O₂¹⁴⁺ at a bond length of 0.28: a lower bound from the local energy of a Jastrow function, built term by term from a shortlist

Two electrons move around these fixed nuclei, with positions (x, y, z) in bohr:
  1: charge 8 at (0, 0, −0.14)
  2: charge 8 at (0, 0, 0.14)
E is the ground-state energy. In atomic units, without the constant repulsion between the nuclei, H = −∇²/2 + V, where ∇ acts on the coordinates of both electrons, u is the distance between them, and V is 1/u plus the sum over electrons and nuclei of −(charge)/(distance). Write Δ for ∇².
A variational calculation with many Gaussians gives −129.072, a little above E (computed). The task is to prove a lower bound without a basis set.

Terms that are alike share a coefficient, and are written as sums:
  Σ is over all the nuclei
  Σ_K is over the pair (1, 2), 0.28 apart
Inside a sum, a is an electron's distance from the first nucleus and b from the second. So |∇a| = 1 and Δa = 2/a, and c = ∇a·∇b is the cosine of the angle between the directions to the two nuclei. Also r² = x² + y² + z². A term for one electron stands for its sum over both.
Terms for both electrons depend on u and, inside a sum, on the electrons' distances a₁ and a₂ from the nucleus, on Hylleraas's coordinates s = a₁ + a₂ and t = a₁ − a₂, and on the scalar product h of their positions measured from it. In those terms p = a₁a₂, and c is instead h/p, the cosine of the angle between the electrons. Then
  |∇s|² = 2, |∇t|² = 2, |∇u|² = 2, |∇h|² = (s² + t²)/2, ∇s·∇t = 0, ∇s·∇u = s(1 − c)/u, ∇s·∇h = sc, ∇t·∇u = t(1 + c)/u, ∇t·∇h = −tc, ∇u·∇h = −u, Δs = 2s/p, Δt = −2t/p, Δu = 4/u, Δh = 0.
They may also use v = z/√(0.03 + r²) and w = z/(0.03 + r²), with a subscript for the electron.

The local energy of φ = exp(−S) is
  W = Hφ/φ = V + ΔS/2 − |∇S|²/2.
For any state ψ, integration by parts gives ⟨ψ|H − W|ψ⟩ = ∫|∇ψ − ψ∇φ/φ|²/2 ≥ 0, so E ≥ inf W (Barta's inequality). Here S must be finite inside the region. It may have cusps, but no kink across a surface, which would add a delta function to W. W is concave in the coefficients of S, so optimizing them is a convex problem with one constraint for each configuration, and only a few constraints are active. Adding a multiple of f to S changes W at the rate Δf/2 − ∇S·∇f. It can raise the best bound by at most its coefficient times the sum of these rates, weighted by the active constraints' Lagrange multipliers. Limits are for ε → 0⁺. Where W diverges, the constraint is that its leading coefficient is not negative, and the rates are those of that coefficient. The rates use the printed coefficients. Multipliers and optimized values are only computed. The multipliers add up to 1, apart from those where W diverges, and negligible ones are left out. “Proved” means that W ≥ the bound was verified for all configurations by interval arithmetic on boxes, with 1/r as a coordinate far away, and with each pole bounded through its coefficient. In six dimensions that is costly, so only the last S is proved. To keep it affordable, the optimization holds the coefficient of each pole at a nucleus above 0.096, and that of 1/u above 0.15. The proved bound is rounded down, and the gaps and the final percentage come from the printed energies.

Start with S = α Σ(a), a product of orbitals on all the nuclei. W's poles at the nuclei must not be negative, so α ≥ 8. But far away all the ∇a are parallel, so |∇S|² tends to at least 512, and the best bound is only −256. S needs each cusp only near its own nucleus.

The first new term comes from a scan of logarithms and reciprocals of sums over the nuclei, with constants sized from the charges and the variational calculation. Every candidate in turn is added, with all the coefficients roughly optimized, and one is picked by how much of the gap to the computed E it closes, with a penalty for its length. The other candidates shown are sampled afterwards, favouring those that gain, but leaving out any that beat it or nearly tie.

Round 1. About 20 candidates are tried for a term βf, including these:
  f = ln(Σ(exp(−15a))), for which, with m for the sum, ∇m = Σ((−15 exp(−15a))∇a), Δm = Σ((225 − 30/a) exp(−15a)) and Δf = Δm/m − |∇m|²/m².
  f = ln(Σ(exp(−6a))), for which, with m for the sum, ∇m = Σ((−6 exp(−6a))∇a), Δm = Σ((36 − 12/a) exp(−6a)) and Δf = Δm/m − |∇m|²/m².
  f = ln(Σ(1/(0.1 + a²))), for which, with m for the sum, ∇m = Σ((−2a/(0.1 + a²)²)∇a), Δm = Σ(8a²/(0.1 + a²)³ − 6/(0.1 + a²)²) and Δf = Δm/m − |∇m|²/m².
  f = ln(Σ(exp(−10a))), for which, with m for the sum, ∇m = Σ((−10 exp(−10a))∇a), Δm = Σ((100 − 20/a) exp(−10a)) and Δf = Δm/m − |∇m|²/m².
With all the coefficients optimized again:
  f | best β | bound
  ln(Σ(exp(−15a))) | −0.35 | −147
  ln(Σ(exp(−6a))) | −1.5 | −133
  ln(Σ(1/(0.1 + a²))) | no gain (meaning under about 1% of what is left to gain)
  ln(Σ(exp(−10a))) | −0.63 | −139
Keep ln(Σ(exp(−6a))), so that S = α Σ(a) + β ln(Σ(exp(−6a))).
Refined further, the optimum has β ≈ −1.46 and α ≈ 0.756, and before rounding gives inf W ≈ −133.3 (computed), which leaves a gap of 4.2 to the computed E.
At the optimum, the active constraints are:
  (1) electron 1 at (−0.145, 0.001, −0.001), 0.20 from nuclei 1 and 2; electron 2 at (0.145, 0, 0.002), 0.20 from nuclei 1 and 2; u ≈ 0.29: multiplier 0.8
  (2) electron 1 at (0, 0, 0.19), 0.050 from nucleus 2; electron 2 at (0, 0, −0.19), 0.050 from nucleus 1; u ≈ 0.38: multiplier 0.2

Later terms often gain nothing until others are there, so a larger search, which is not shown, first makes a shortlist. From about 160 simple terms, sized in the same way, it adds many to S, picking each to reduce the mean square of W's shortfall below a goal near the computed E. It then drops the least useful of them until 10 are left, and repeats the adding and dropping twice more.
The later rounds go back to the S of round 1, and only decide in what order to add these terms, and when to stop. Each optimizes roughly with every unused one, then fully with the three that look best, and keeps the best of those. Their pairs are tried too, and the best pair is kept instead if it does clearly better and none of the three gains much alone. Only then are the pairs shown, without near-ties. A few other terms are drawn at random for comparison. They are never kept, and are left out if they nearly tie with the best of the three, or beat it.

Round 2. The shortlist has 10 candidates for a term γf, and these look best:
  f = u, Δf = 4/u.
  f = Σ_K(ab/(0.5 + a + b)), Δf = Σ_K(2a/(b(0.5 + a + b)) + 2b/(a(0.5 + a + b)) + 2c/(0.5 + a + b) − 2a(2 + c)/(0.5 + a + b)² − 2b(2 + c)/(0.5 + a + b)² + 4ab(1 + c)/(0.5 + a + b)³).
  f = u/(0.5 + u), Δf = 4/(u(0.5 + u)) − 8/(0.5 + u)² + 4u/(0.5 + u)³.
Others, for comparison:
  f = Σ_K(1/(a² + b²)), Δf = Σ_K(−12/(a² + b²)² + 8a²/(a² + b²)³ + 8b²/(a² + b²)³ + 16abc/(a² + b²)³).
  f = ln(1/200 + r²), Δf = 6/(1/200 + r²) − 4r²/(1/200 + r²)².
With all the coefficients optimized again:
  f | rates at (1), (2) | weighted sum | best γ | bound
  u | −7.9, −15 | −9.3 | −0.090 | −132.5
  Σ_K(ab/(0.5 + a + b)) | −0.96, 6.9 | 0.61 | 3.2 | −132.2
  u/(0.5 + u) | −8.3, −11 | −8.8 | −0.12 | −132.3
  Σ_K(1/(a² + b²)) | 740, 1100 | 810 | 0.00083 | −132.6
  ln(1/200 + r²) | −58, −130 | −72 | −0.0057 | −132.9
Keep Σ_K(ab/(0.5 + a + b)), so that S = α Σ(a) + β ln(Σ(exp(−6a))) + γ Σ_K(ab/(0.5 + a + b)).
Refined further, the optimum has γ ≈ 3.22, β ≈ −1.23 and α ≈ 0.878, and before rounding gives inf W ≈ −132.2 (computed), which leaves a gap of 3.1.
At the optimum, the active constraints are:
  (1) electron 1 at (0.073, 0, −0.081), 0.094 from nucleus 1; electron 2 at (−0.07, 0, 0.231), 0.11 from nucleus 2; u ≈ 0.34: multiplier 0.62
  (2) electron 1 at (0.105, 0.001, −0.122), 0.11 from nucleus 1; electron 2 at (−0.106, 0, 0.126), 0.11 from nucleus 2; u ≈ 0.33: multiplier 0.38

Round 3. The shortlist has nine candidates for a term δf, and these look best:
  f = (v₁ − v₂)²/(0.5 + u).
  f = u/(0.5 + u).
  f = w₁w₂.
Others, for comparison:
  f = Σ(ln(0.5 + s + u)), Δf = Σ(4/(u(0.5 + s + u)) + 2s/(p(0.5 + s + u)) − 4/(0.5 + s + u)² − 2s(1 − c)/(u(0.5 + s + u)²)).
  f = Σ_K((a − b)²), Δf = Σ_K(12 − 4a/b − 4b/a − 4c).
  f = ln(0.05 + r²), Δf = 6/(0.05 + r²) − 4r²/(0.05 + r²)².
With all the coefficients optimized again:
  f | rates at (1), (2) | weighted sum | best δ | bound
  (v₁ − v₂)²/(0.5 + u) | −65, −40 | −56 | −0.020 | −131.3
  u/(0.5 + u) | −5.9, −7.1 | −6.4 | −0.16 | −131.5
  w₁w₂ | 360, 290 | 330 | 0.0023 | −131.6
  Σ(ln(0.5 + s + u)) | −14, −16 | −15 | −0.078 | −131.5
  Σ_K((a − b)²) | −0.41, 1.3 | 0.24 | 0.27 | −132.2
  ln(0.05 + r²) | 3.6, 3.3 | 3.5 | 0.083 | −132.1
Keep (v₁ − v₂)²/(0.5 + u), so that S = α Σ(a) + β ln(Σ(exp(−6a))) + γ Σ_K(ab/(0.5 + a + b)) + δ(v₁ − v₂)²/(0.5 + u).
Refined further, the optimum has δ ≈ −0.0194, γ ≈ 3.49, β ≈ −1.14 and α ≈ 1.07, and before rounding gives inf W ≈ −131.31 (computed), which leaves a gap of 2.2.
At the optimum, the active constraints are:
  (1) electron 1 at (−0.11, 0, 0.23), 0.14 from nucleus 2; electron 2 at (0.07, 0, 0.01), 0.15 from nucleus 2; u ≈ 0.28: multiplier 0.66
  (2) electron 1 at (−0.13, 0, 0), 0.19 from nuclei 1 and 2; electron 2 at (0.13, 0, 0), 0.19 from nuclei 1 and 2; u ≈ 0.26: multiplier 0.19
  (3) electron 1 at (−0.001, 0, 0.244), 0.10 from nucleus 2; electron 2 at (0.001, 0, −0.244), 0.10 from nucleus 1; u ≈ 0.49: multiplier 0.15
  (4) electron 1 at (ε, 0, 0.14), on nucleus 2; electron 2 at (0.19, 0, 0.33), 0.27 from nucleus 2; u ≈ 0.27: εW → α − 5.06β + 0.359γ − 8 (to three digits), multiplier 2.6

Round 4. The shortlist has eight candidates for a term ηf, and these look best:
  f = u.
  f = Σ(h/(0.1 + s)³), Δf = Σ(−6hs/(p(0.1 + s)⁴) − 6sc/(0.1 + s)⁴ + 24h/(0.1 + s)⁵).
  f = u/(0.5 + u).
Others, for comparison:
  f = Σ(u²/(0.3 + s)²), Δf = Σ(12/(0.3 + s)² − 8s(1 − c)/(0.3 + s)³ − 4su²/(p(0.3 + s)³) + 12u²/(0.3 + s)⁴).
  f = Σ(t²/(0.1 + s + u)²), Δf = Σ(4/(0.1 + s + u)² − 4t²/(p(0.1 + s + u)²) − 8t²(2 + c)/(u(0.1 + s + u)³) − 4st²/(p(0.1 + s + u)³) + 12st²(1 − c)/(u(0.1 + s + u)⁴) + 24t²/(0.1 + s + u)⁴).
  f = ln(0.05 + r²).
With all the coefficients optimized again:
  f | rates at (1), (2), (3), (4) | weighted sum | best η | bound
  u | −6.0, −6.1, −17, 0 | −7.7 | −0.13 | −130.74
  Σ(h/(0.1 + s)³) | 45, 31, 44, 0 | 42 | 0.020 | −130.84
  u/(0.5 + u) | −6.9, −7.6, −9.6, 0 | −7.4 | −0.16 | −130.41
  Σ(u²/(0.3 + s)²) | −13, −11, −38, −0.79 | −18 | −0.042 | −130.84
  Σ(t²/(0.1 + s + u)²) | 2.0, 7.3, 5.8, −1.9 | −1.4 | no gain
  ln(0.05 + r²) | 13, 21, −58, 0 | 3.9 | 0.032 | −131.22
Keep u/(0.5 + u), so that S = α Σ(a) + β ln(Σ(exp(−6a))) + γ Σ_K(ab/(0.5 + a + b)) + δ(v₁ − v₂)²/(0.5 + u) + ηu/(0.5 + u).
Refined further, the optimum has η ≈ −0.162, δ ≈ −0.0164, γ ≈ 3.1, β ≈ −1.18 and α ≈ 1.05, and before rounding gives inf W ≈ −130.41 (computed), which leaves a gap of 1.3.
At the optimum, the active constraints are:
  (1) electron 1 at (−0.116, 0, 0.082), 0.13 from nucleus 2; electron 2 at (0.116, 0, −0.082), 0.13 from nucleus 1; u ≈ 0.28: multiplier 0.51
  (2) electron 1 at (0, 0, 0.195), 0.055 from nucleus 2; electron 2 at (0, 0, 0.432), 0.29 from nucleus 2; u ≈ 0.24: multiplier 0.28
  (3) electron 1 at (0.06, 0, 0.08), 0.085 from nucleus 2; electron 2 at (0.06, 0, −0.08), 0.085 from nucleus 1; u ≈ 0.16: multiplier 0.15
  (4) electron 1 at (0.07, 0, −0.05), 0.11 from nucleus 1; electron 2 at (−0.05, 0, 0.27), 0.14 from nucleus 2; u ≈ 0.34: multiplier 0.06

Round 5. The shortlist has seven candidates for a term ζf, and these look best:
  f = z²/√(1/200 + r²), Δf = −7z²/((1/200 + r²)√(1/200 + r²)) + 3r²z²/((1/200 + r²)²√(1/200 + r²)) + 2/√(1/200 + r²).
  f = Σ(t²/(0.2 + u)²), Δf = Σ(4/(0.2 + u)² − 4t²/(p(0.2 + u)²) − 8t²(2 + c)/(u(0.2 + u)³) + 12t²/(0.2 + u)⁴).
  f = w₁w₂.
Others, for comparison:
  f = Σ(1/((0.02 + a₁²)(0.02 + a₂²))).
  f = (w₁ − w₂)².
  f = Σ(t²/(0.3 + s)²), Δf = Σ(4/(0.3 + s)² − 4t²/(p(0.3 + s)²) − 4st²/(p(0.3 + s)³) + 12t²/(0.3 + s)⁴).
  f = Σ(u²/(0.3 + s)), Δf = Σ(12/(0.3 + s) − 4s(1 − c)/(0.3 + s)² − 2su²/(p(0.3 + s)²) + 4u²/(0.3 + s)³).
With all the coefficients optimized again:
  f | rates at (1), (2), (3), (4) | weighted sum | best ζ | bound
  z²/√(1/200 + r²) | 7.5, −28, 5.1, −6.8 | −3.7 | −0.075 | −130.22
  Σ(t²/(0.2 + u)²) | 18, −68, −32, −6.9 | −15 | −0.017 | −130.24
  w₁w₂ | 180, −140, 540, 250 | 150 | 0.0016 | −130.26
  Σ(1/((0.02 + a₁²)(0.02 + a₂²))) | 24000, 3300, −42000, 24000 | 8300 | 0.000018 | −130.33
  (w₁ − w₂)² | −190, −190, −1500, −200 | −390 | −0.00017 | −130.37
  Σ(t²/(0.3 + s)²) | 8.5, −7.9, 5.8, 1.7 | 3.1 | 0.029 | −130.35
  Σ(u²/(0.3 + s)) | −6.0, 15, 22, −6.1 | 4.1 | 0.017 | −130.37
Keep z²/√(1/200 + r²), so that S = α Σ(a) + β ln(Σ(exp(−6a))) + γ Σ_K(ab/(0.5 + a + b)) + δ(v₁ − v₂)²/(0.5 + u) + ηu/(0.5 + u) + ζz²/√(1/200 + r²).
Refined further, the optimum has ζ ≈ −0.0763, η ≈ −0.179, δ ≈ −0.0147, γ ≈ 3.38, β ≈ −1.12 and α ≈ 1.2, and before rounding gives inf W ≈ −130.22 (computed), which leaves a gap of 1.1.
At the optimum, the active constraints are:
  (1) electron 1 at (0, 0, 0), 0.14 from nuclei 1 and 2; electron 2 at (0.2, 0, −0.16), 0.20 from nucleus 1; u ≈ 0.26: multiplier 0.28
  (2) electron 1 at (−0.14, 0, 0.1), 0.15 from nucleus 2; electron 2 at (0.14, 0, −0.1), 0.15 from nucleus 1; u ≈ 0.34: multiplier 0.26
  (3) electron 1 at (0.096, 0, 0.102), 0.10 from nucleus 2; electron 2 at (0.096, 0, −0.102), 0.10 from nucleus 1; u ≈ 0.20: multiplier 0.25
  (4) electron 1 at (0, 0, 0.184), 0.044 from nucleus 2; electron 2 at (0.002, 0, 0.411), 0.27 from nucleus 2; u ≈ 0.23: multiplier 0.21
  (5) electron 1 at (ε, 0, 0.14), on nucleus 2; electron 2 at (0.59, 0, 0.28), 0.61 from nucleus 2; u ≈ 0.61: εW → α − 5.06β + 0.359γ − 8 (to three digits), multiplier 0.46

Round 6. The shortlist has six candidates for a term κf, and these look best:
  f = w₁w₂.
  f = Σ(t²/(0.2 + u)²).
  f = Σ(h/(0.1 + s)³).
Another, for comparison:
  f = ln(Σ(1/(0.3 + a)⁴)), for which, with m for the sum, ∇m = Σ((−4/(0.3 + a)⁵)∇a), Δm = Σ(20/(0.3 + a)⁶ − 8/(a(0.3 + a)⁵)) and Δf = Δm/m − |∇m|²/m².
With all the coefficients optimized again:
  f | rates at (1), (2), (3), (4), (5) | weighted sum | best κ | bound
  w₁w₂ | −12, 110, 340, −190, 0 | 70 | 0.0017 | −130.15
  Σ(t²/(0.2 + u)²) | −20, 17, −10, −80, −1.9 | −21 | −0.012 | −130.03
  Σ(h/(0.1 + s)³) | −1.1, 36, −49, −74, 0 | −19 | −0.0054 | −130.14
  ln(Σ(1/(0.3 + a)⁴)) | 30, 52, 4.5, −57, −12 | 5.6 | 0.011 | −130.19
Keep Σ(t²/(0.2 + u)²), so that S = α Σ(a) + β ln(Σ(exp(−6a))) + γ Σ_K(ab/(0.5 + a + b)) + δ(v₁ − v₂)²/(0.5 + u) + ηu/(0.5 + u) + ζz²/√(1/200 + r²) + κ Σ(t²/(0.2 + u)²).
Refined further, the optimum has κ ≈ −0.0124, ζ ≈ −0.0702, η ≈ −0.203, δ ≈ −0.0169, γ ≈ 3.83, β ≈ −1.08 and α ≈ 1.24, and before rounding gives inf W ≈ −130.03 (computed), which leaves a gap of 0.96.
The search went on, but no later round gained much on its own, so the rest of the shortlist is left unused, although the whole of it had given a higher bound.

With the coefficients rounded one at a time, optimizing the rest again, and with room left for the interval arithmetic,
  S = 1.23 Σ(a) − 1.088 ln(Σ(exp(−6a))) + 3.8 Σ_K(ab/(0.5 + a + b)) − 0.017(v₁ − v₂)²/(0.5 + u) − 0.2u/(0.5 + u) − 0.07z²/√(0.005 + r²) − 0.012 Σ(t²/(0.2 + u)²)
is proved to give E ≥ −130.12. Without the electrons' repulsion the energy would be −133.96 (computed), so the bound recovers about 79% of what the repulsion adds.